3-state Potts model on the diamond lattice, with J₁, J₃, J₄ and J₅

The infinite diamond lattice has sites (0,0,0), (1,1,1), repeated with periods (2,2,0), (2,0,2) and (0,2,2), with metric R² = x² + y² + z². Each site has one of 3 colours s, and H = Σ J δ(sᵢ, sⱼ), counting each pair once, with couplings labelled by symmetry class.

class | R² | example | pairs per site
1 | 3 | (0,0,0) to (1,1,1) | 2
3 | 11 | (0,0,0) to (−3,1,1) | 6
4 | 16 | (0,0,0) to (4,0,0) | 3
5 | 19 | (0,0,0) to (3,3,1) | 6

Bound the ground-state energy per site, E₀, for (J₁, J₃, J₄, J₅) = (10, 1, −3, −4), (−8, 2, 1, −1), (5, −5, 3, 2), (4, −3, −4, 3) and (5, 1, 1, −1).

With spatial averages P = ⟨δ(sᵢ, sⱼ)⟩, the energy per site is E = 2J₁P₁ + 6J₃P₃ + 3J₄P₄ + 6J₅P₅. An inequality that holds in every state of a small cluster can be averaged over all the cluster's symmetry images. That makes it a linear constraint on these moments in any configuration, periodic or not. Below, a, b, c, … are the values on a cluster's sites, in order, and brackets give the classes of their pairs. Each step adds a constraint that the last optimum violates, and minimizes E again. The steps were picked from a wider search, with the final certificate known.

For (10, 1, −3, −4), E = 20P₁ + 6P₃ − 9P₄ − 24P₅. Term by term, E ≥ −33 at the moments (P₁, P₃, P₄, P₅) = (0, 0, 1, 1).
On the triangle a (0,0,0), b (4,0,0), c (1,−3,1) [ac in class 3; ab in 4; bc in 5], weights 1, −1, 1 give ⟨Σ N²⟩ = 3 + 2P₃ − 2P₄ − 2P₅ ≥ 1, or L₁ = 1 + P₃ − P₄ − P₅ ≥ 0. Here N is the total weight of the sites of one colour, and 3 integers with a given sum have the least Σ N² when as equal as possible. It was −1 at the last optimum; now linear programming gives E ≥ −27 at (0, 1, 1, 1).
On the triangle a (0,0,0), b (4,0,0), c (1,1,1) [ac in 1; bc in 3; ab in 4], weights 1, −1, 1 give ⟨Σ N²⟩ = 3 + 2P₁ − 2P₃ − 2P₄ ≥ 1, or L₂ = 1 + P₁ − P₃ − P₄ ≥ 0. It was −1; now E ≥ −51/2 at (0, 1/2, 1/2, 1).
On the tetrahedron a (2,−2,0), b (0,0,0), c (1,1,1), d (3,1,3) [bc in 1; ab, cd in a further class 2, with R² = 8; ac in 3; ad, bd in 5], weights 1, 1, 1, −1 give ⟨Σ N²⟩ = 4 + 2P₁ + 2P₃ − 4P₅ ≥ 1+1, or L₃ = 1 + P₁ + P₃ − 2P₅ ≥ 0. It was −1/2; now E ≥ −20 at (0, 1/3, 2/3, 2/3).
The certificate is E + 20 = 2L₁ + 7L₂ + 11L₃ + 2P₁, in which no term is negative. From above, a search of periodic cells suggests colour 1 where z ≡ 0 mod 3; colour 2 for 1; otherwise colour 3 (6-site cell). Per cell 0 of 12, 12 of 36, 12 of 18 and 24 of 36 pairs are alike, which matches the optimum, so E₀ = −20.
Relative to the ordering energy (a uniformly random configuration’s energy minus this one’s), −7/3 + 20 = 53/3, the gap went 74%, 40%, 31%, 0, and dropping one constraint reopens it to 5.7% (L₁), 40% (L₂) or 31% (L₃). For general couplings the multipliers are 4J₃ − 2J₄ + 2J₅ on L₁, −4J₃ − J₄ − 2J₅ on L₂, J₄ − 2J₃ − 4J₅ on L₃ and 2J₁ + 6J₃ + 6J₅ on P₁. Varying J₄ alone, the proof holds for −14 ≤ J₄ ≤ −2. Below −14 the structure is beaten by colour 1 where x ≡ 0 mod 2; otherwise colour 2 (2-site cell), with moments (0, 0, 1, 0).

For (−8, 2, 1, −1), E = −16P₁ + 12P₃ + 3P₄ − 6P₅. With L₁ to L₃, E ≥ −22 at (1, 0, 0, 1).
On the tetrahedron a (0,0,0), b (2,2,0), c (3,−1,1), d (1,1,1) [ad, bd in 1; ab, cd in 2; ac, bc in 3], weights 1, 1, 1, −1 give ⟨Σ N²⟩ = 4 − 4P₁ + 4P₃ ≥ 1+1, or L₄ = 1 − 2P₁ + 2P₃ ≥ 0. It was −1; now E ≥ −16 at (1, 1/2, 0, 1).
On the tetrahedron a (2,2,0), b (1,1,1), c (0,0,0), d (−1,1,−1) [ab, bc, cd in 1; da in 3], one of a = b, b = c, c = d, d ≠ a must fail. Their failure rates obey 3(1 − P₁) + (P₃) ≥ 1, or L₅ = 2 − 3P₁ + P₃ ≥ 0. It was −1/2; now E ≥ −15 at (3/4, 1/4, 0, 1).
On the tetrahedron a (3,1,−1), b (0,0,0), c (3,−1,1), d (0,2,2) [ac, bd in 2; ab, bc in 3; ad, cd in 5], weights 1, 1, 1, −1 give ⟨Σ N²⟩ = 4 + 4P₃ − 4P₅ ≥ 1+1, or L₆ = 1 + 2P₃ − 2P₅ ≥ 0. It was −1/2; now E ≥ −27/2 at (3/4, 1/4, 0, 3/4).
The certificate is E + 27/2 = (1/2)L₄ + 5L₅ + 3L₆ + 3P₄. Take colour 1 where x + y − z ≡ 0, 1 mod 8; otherwise colour 2 (4-site cell). Per cell 6 of 8, 6 of 24, 0 of 12 and 18 of 24 pairs are alike, which matches the optimum, so E₀ = −27/2.
Relative to the ordering energy, −7/3 + 27/2 = 67/6, the gap went 76%, 22%, 13%, 0, and dropping one constraint reopens it to 1.5% (L₄), 22% (L₅) or 13% (L₆). The simpler choice of colour 1 everywhere has moments (1, 1, 1, 1), so the certificate's nonzero terms are L₄ = 1, L₆ = 1 and P₄ = 1, and it lies (1/2)·1 + 3·1 + 3·1 = 13/2 above the lower bound.

For (5, −5, 3, 2), E = 10P₁ − 30P₃ + 9P₄ + 12P₅. With L₁ to L₆, E ≥ −30 at (0, 1, 0, 0).
On the sites of L₆, weights 1, −1, 1, 1 give ⟨Σ N²⟩ = 4 − 4P₃ + 4P₅ ≥ 1+1, or L₇ = 1 − 2P₃ + 2P₅ ≥ 0. It was −1; now E ≥ −24 at (0, 1, 0, 1/2).
On the sites of L₁, weights 1, 1, −1 give ⟨Σ N²⟩ = 3 − 2P₃ + 2P₄ − 2P₅ ≥ 1, or L₈ = 1 − P₃ + P₄ − P₅ ≥ 0. It was −1/2; now E ≥ −39/2 at (0, 5/6, 1/6, 1/3).
On the sites of L₄, weights 1, 1, −1, 1 give ⟨Σ N²⟩ = 4 + 4P₁ − 4P₃ ≥ 1+1, or L₉ = 1 + 2P₁ − 2P₃ ≥ 0. It was −2/3; now E ≥ −17 at (1/4, 3/4, 0, 1/4).
The certificate is E + 17 = 8L₇ + 4L₈ + 5L₉ + 5P₄. Take colour 1 where x + y − z ≡ 0, 5 mod 8; otherwise colour 2 (4-site cell). Per cell 2 of 8, 18 of 24, 0 of 12 and 6 of 24 pairs are alike, which matches the optimum, so E₀ = −17.
Relative to the ordering energy, 1/3 + 17 = 52/3, the gap went 75%, 40%, 14%, 0, and dropping one constraint reopens it to 46% (L₇), 12% (L₈) or 14% (L₉). As P₃ = 3/4 − (1/4)L₇ − (1/2)L₈ + (1/2)P₄, any configuration within ε of E₀ has 3/4 − (1/8)ε ≤ P₃ ≤ 3/4 + (1/10)ε.

For (4, −3, −4, 3), E = 8P₁ − 18P₃ − 12P₄ + 18P₅. With L₁ to L₉, E ≥ −17 at (1/2, 1/2, 1, 0).
On the sites of L₁, weights −1, 1, 1 give ⟨Σ N²⟩ = 3 − 2P₃ − 2P₄ + 2P₅ ≥ 1, or L₁₀ = 1 − P₃ − P₄ + P₅ ≥ 0. It was −1/2; now E ≥ −15 at (0, 1/2, 1/2, 0).
On a (2,0,−2), b (0,0,0), c (4,0,0), d (1,−3,1), e (1,1,1) [be in 1; ab, ac in 2; ae, bd, ce in 3; bc, de in 4; ad, cd in 5], weights 1, −1, 1, 1, −1 give ⟨Σ N²⟩ = 5 + 2P₁ − 6P₃ − 4P₄ + 4P₅ ≥ 1, or L₁₁ = 2 + P₁ − 3P₃ − 2P₄ + 2P₅ ≥ 0. It was −1/2; now E ≥ −12 at (0, 1/2, 1/4, 0).
The certificate is E + 12 = 6L₁₁ + 2P₁ + 6P₅. Take colour 1 where x ≡ 0 mod 2; otherwise colour 2 (2-site cell). Per cell 0 of 4, 0 of 12, 6 of 6 and 0 of 12 pairs are alike, and the moments are (0, 0, 1, 0), so E₀ = −12.
Relative to the ordering energy, −4/3 + 12 = 32/3, the gap went 47%, 28%, 0, and dropping one constraint reopens it to 28% (L₁₁).

For (5, 1, 1, −1), E = 10P₁ + 6P₃ + 3P₄ − 6P₅. With L₁ to L₁₁, E ≥ −3 at (0, 0, 0, 1/2).
On the tetrahedron a (0,0,0), b (4,0,0), c (1,−3,1), d (1,1,1) [ad in 1; ac, bd in 3; ab, cd in 4; bc in 5], unit weights give ⟨Σ N²⟩ = 4 + 2P₁ + 4P₃ + 4P₄ + 2P₅ ≥ 4+1+1, or L₁₂ = −1 + P₁ + 2P₃ + 2P₄ + P₅ ≥ 0. It was −1/2; now E ≥ −12/5 at (0, 1/5, 0, 3/5).
On a (0,0,0), b (4,0,0), c (2,2,0), d (3,−1,1), e (1,1,1), f (1,−1,3) [ae, bd, ce in 1; ac, bc, de, df, ef in 2; ad, af, be, cd in 3; ab in 4; bf, cf in 5], weights 1, 2, 1, 1, 1, −2 give ⟨Σ N²⟩ = 12 + 8P₁ + 4P₃ + 4P₄ − 12P₅ ≥ 4+1+1, or L₁₃ = 3 + 4P₁ + 2P₃ + 2P₄ − 6P₅ ≥ 0. It was −1/5; now E ≥ −33/14 at (0, 1/7, 1/14, 4/7).
On a (1,−1,−1), b (3,1,−1), c (0,0,0), d (2,2,0), e (3,−1,1), f (2,0,2), g (0,2,2) [ac, bd, ef in 1; ab, ae, be, cd, cf, cg, df, dg, fg in 2; ad, af, bc, bf, ce, de in 3; ag, bg, eg in 5], weights 1, 1, 1, 1, 1, 1, −2 give ⟨Σ N²⟩ = 10 + 6P₁ + 12P₃ − 12P₅ ≥ 4+1+1, or L₁₄ = 2 + 3P₁ + 6P₃ − 6P₅ ≥ 0. It was −4/7; now E ≥ −2 at (0, 2/9, 0, 5/9).
On (0,0,0), (1,1,1), (3,3,1) [ab in 1; bc in 2; ac in 5], weights 1, 1, −1 give ⟨Σ N²⟩ = 3 + 2P₁ − 2P₅ − 2P₂ ≥ 1, or 1 + P₁ − P₅ − P₂ ≥ 0. On the sites of L₁₃, weights 1, 1, 1, 1, 1, −1 give ⟨Σ N²⟩ = 6 + 6P₁ + 4P₃ + 2P₄ − 4P₅ + 2P₂ ≥ 4+1+1, or 3P₁ + 2P₃ + P₄ − 2P₅ + P₂ ≥ 0. Adding these two cancels P₂ and leaves L₁₅ = 1 + 4P₁ + 2P₃ + P₄ − 3P₅ ≥ 0. It was −2/9; now E ≥ −8/5 at (0, 2/15, 2/15, 7/15).
On a (1,−1,−1), b (1,3,−1), c (0,0,0), d (4,0,0), e (2,2,0), f (1,1,1), g (2,0,2), k (1,−1,3), with [ab] for δ(a, b), add these lines, whose means follow the arrows:
  6[ac] + 5([be] + [gk]) + 2([ef] + [fg]) → 20P₁
  4[df] + 3([ae] + [ag] + [bc] + [ck]) → 16P₃
  3([ab] + [ak]) → 6P₄
  −2([bd] + [bg] + [dk] + [ek]) → −8P₅
  3([ce] + [cg]) − 2([bf] + [eg] + [fk]) → 0, in class 2
Over 3⁸ states the least sum is 0, so L₁₆ = 10P₁ + 8P₃ + 3P₄ − 4P₅ ≥ 0. It was −2/5; now E ≥ −3/2 at (0, 1/4, 0, 1/2).
The certificate is E + 3/2 = (1/4)L₁₂ + (7/4)L₁₅ + (1/4)L₁₆ + (1/4)P₁. Take colour 1 where x + y − z ≡ 0, 5 mod 6; colour 2 for 3, 4; otherwise colour 3 (6-site cell). Per cell 0 of 12, 9 of 36, 0 of 18 and 18 of 36 pairs are alike, which matches the optimum, so E₀ = −3/2.
Relative to the ordering energy, 13/3 + 3/2 = 35/6, the gap went 26%, 15%, 15%, 8.6%, 1.7%, 0, and dropping one constraint reopens it to 5.1% (L₁₅) or 1.7% (L₁₆). Dropping just L₁₂ costs nothing. For general couplings the multipliers are (8J₄ + 2J₅ − 5J₃)/4 on L₁₂, (8J₄ − 11J₃ − 10J₅)/4 on L₁₅, (7J₃ − 4J₄ + 2J₅)/4 on L₁₆ and (8J₁ − 21J₃ + 18J₅)/4 on P₁. Varying J₃ alone, the proof holds for 6/7 ≤ J₃ ≤ 22/21.

The searches whose results were kept took 0.8 s.